²³Na in the d5/2–s1/2–d3/2 shell model with a quadrupole force, spin 5/2

²³Na is modelled as three protons and four neutrons outside an inert ¹⁶O core, in the finite basis of the orbits 0d5/2, 1s1/2 and 0d3/2 at ε = 0, 0.9 and 5.1 MeV. They interact only through the force −0.2 MeV·(r₁r₂/b²)² P₂(cos θ₁₂) between distinct nucleons, for oscillator orbitals of length b. Bound E, the lowest of the 2,361 levels with spin I = 5/2.

Bounds are rounded outwards (lower ones down, upper ones up). Gaps come from the printed numbers.

Diagonal elements of the interaction V, in MeV:
d5/2–d5/2, J = 0…5: −0.56, −0.37, −0.06, 0.23, 0.28, −0.20
d5/2–s1/2, J = 2, 3: 0.08, −0.40 (T = 0) and −0.08, 0.40 (T = 1)
d5/2–d3/2, J = 1…4: −0.43, 0.15, 0.22, −0.20 (T = 0) and −0.35, −0.04, 0.40, −0.08 (T = 1)
s1/2–s1/2, J = 0, 1: 0, 0
s1/2–d3/2, J = 1, 2: −0.40, −0.08 (T = 0) and 0.40, 0.08 (T = 1)
d3/2–d3/2, J = 0…3: −0.49, −0.10, 0.29, −0.10
Between J = 0 pairs in d5/2, s1/2, d3/2, V ≈ [−0.56, −0.69, −0.17; −0.69, 0, −0.57; −0.17, −0.57, −0.49].

Average over all determinants of protons (d5/2)³, neutrons (d5/2)⁴. Pair counts times means of the unrounded V, isospin 0 then 1, are 7·(−0.080) + 14·0.112 for d5/2–d5/2. With Σε = 0, this centroid, taken without regard to spin, is 1.01.

H is the sum over 21 pairs of V + (ε₁ + ε₂)/6, whose lowest eigenvalues, with their (J, T), are at least −1.030 (0, 1), −0.909 (1, 0), −0.748 (3, 0) and −0.589 (2, 1). So E ≥ 21·(−1.030) ≥ −21.63. By Sasaki's bound one pair state holds at most (7 − 1)/2 = 3 pairs, so filling the multiplets gives E ≥ 9·(−1.030) + 9·(−0.909) + 3·(−0.748) ≥ −19.70.

Minimizing ⟨H⟩ over two-body density matrices that obey necessary conditions gives a lower bound. Coupled to good angular momentum, the matrix has 63 entries, with ⟨I²⟩ = 35/4 (which fixes the spin only on average) and ⟨T²⟩ ≥ 3/4. D, Q and G require ⟨O†O⟩ ≥ 0 for O = aa, a†a† and a†a, and T1 and T2 require ⟨O†O + OO†⟩ ≥ 0 for a†a†a† and a†a†a, in blocks labelled by the rank and isospin of O. Where a row's optimum clearly violates a block not yet imposed, one is named.
conditions | blocks, largest size | E ≥ | gap | violated eigenvalue | time
D | 10, 5 | −14.38 | 259% | G(1, 0): −2.6 | 40 ms
DQ | 20, 5 | −14.32 | 257% | G(1, 0): −2.5 | 60 ms
DG | 22, 8 | −5.46 | 51% | T1(1/2, 1/2): −0.14 | 60 ms
DQG | 32, 8 | −5.46 | 51% | T1(1/2, 1/2): −0.14 | 70 ms
+T1 | 45, 22 | −4.65 | 32% | T2(3/2, 1/2): −0.053 | 0.1 s
+T2 | 60, 66 | −4.17 | 21% | – | 0.8 s
From above, diagonalization (10,014 states, 0.7 s) gives −3.28. So −4.17 ≤ E ≤ −3.28 MeV, with the lower bound from the +T2 row, whose own certificate isn't printed. Gaps to that upper bound are shares of 4.29 MeV, the trial state's gain below the centroid.

In the trial state, the DQG certificate's squares make up its gap of 2.18 MeV (G 58%, D 42%). Of its 12 G blocks, these matter most. Listed, from unrounded values, are the lowest eigenvalue at the DQ optimum, the MeV lost if the block is dropped, its squares' value in the trial state, and the main transitions in its leading square.
block | eigenvalue | loss | value | transitions
(1, 1) | −0.86 | 0.94 | 0.35 | 60% d3/2→d5/2, 16% s1/2→s1/2, 16% d5/2→d5/2
(1, 0) | −2.50 | 0.67 | 0.14 | 61% d3/2→d5/2, 22% d3/2→d3/2, 9% d3/2→s1/2
(3, 0) | −1.36 | 0.58 | 0.21 | 36% s1/2→d5/2, 23% d5/2→d5/2, 19% d5/2→s1/2
(3, 1) | −0.16 | 0.29 | 0.44 | 36% s1/2→d5/2, 22% d3/2→d5/2, 17% d5/2→s1/2
(2, 0) | −1.36 | 0.036 | 0.04 | 89% d3/2→d5/2, 5% d5/2→d5/2
(2, 1) | −0.16 | 0.016 | 0.07 | 72% d3/2→s1/2, 11% s1/2→d5/2, 11% d5/2→d5/2
(4, 0) | −0.31 | 0.0058 | 0.02 | 95% d3/2→d5/2

The orbits' occupations (uncertified), and the number of pairs in the fullest J = 0 isotriplet:
optimum | d5/2 | s1/2 | d3/2 | pairs
DQ | 4.69 | 2.00 | 0.31 | 13.39
DQG | 5.60 | 1.21 | 0.19 | 1.71
+T1 | 5.79 | 0.97 | 0.24 | 1.71
+T2 | 5.94 | 0.90 | 0.16 | 1.50
diagonalization | 5.93 | 0.90 | 0.17 | 1.37

The lowest level of each of these spins, with the same H, has these two lower bounds and upper bound:
I | DQG | +T2 | E ≤
1/2 | −5.72 | −4.57 | −2.16
3/2 | −5.63 | −4.42 | −3.62
5/2 | −5.46 | −4.17 | −3.28
7/2 | −5.21 | −3.79 | −2.73
9/2 | −4.86 | −3.27 | −2.21
11/2 | −4.41 | −2.61 | −1.26
13/2 | −3.84 | −1.78 | −0.66
These figures can't order I = 1/2, 5/2 or 7/2 against I = 3/2. Above the I = 3/2 level, I = 9/2 lies at 0.35 to 2.21, I = 11/2 lies at 1.01 to 3.16 and I = 13/2 lies at 1.84 to 3.76 MeV.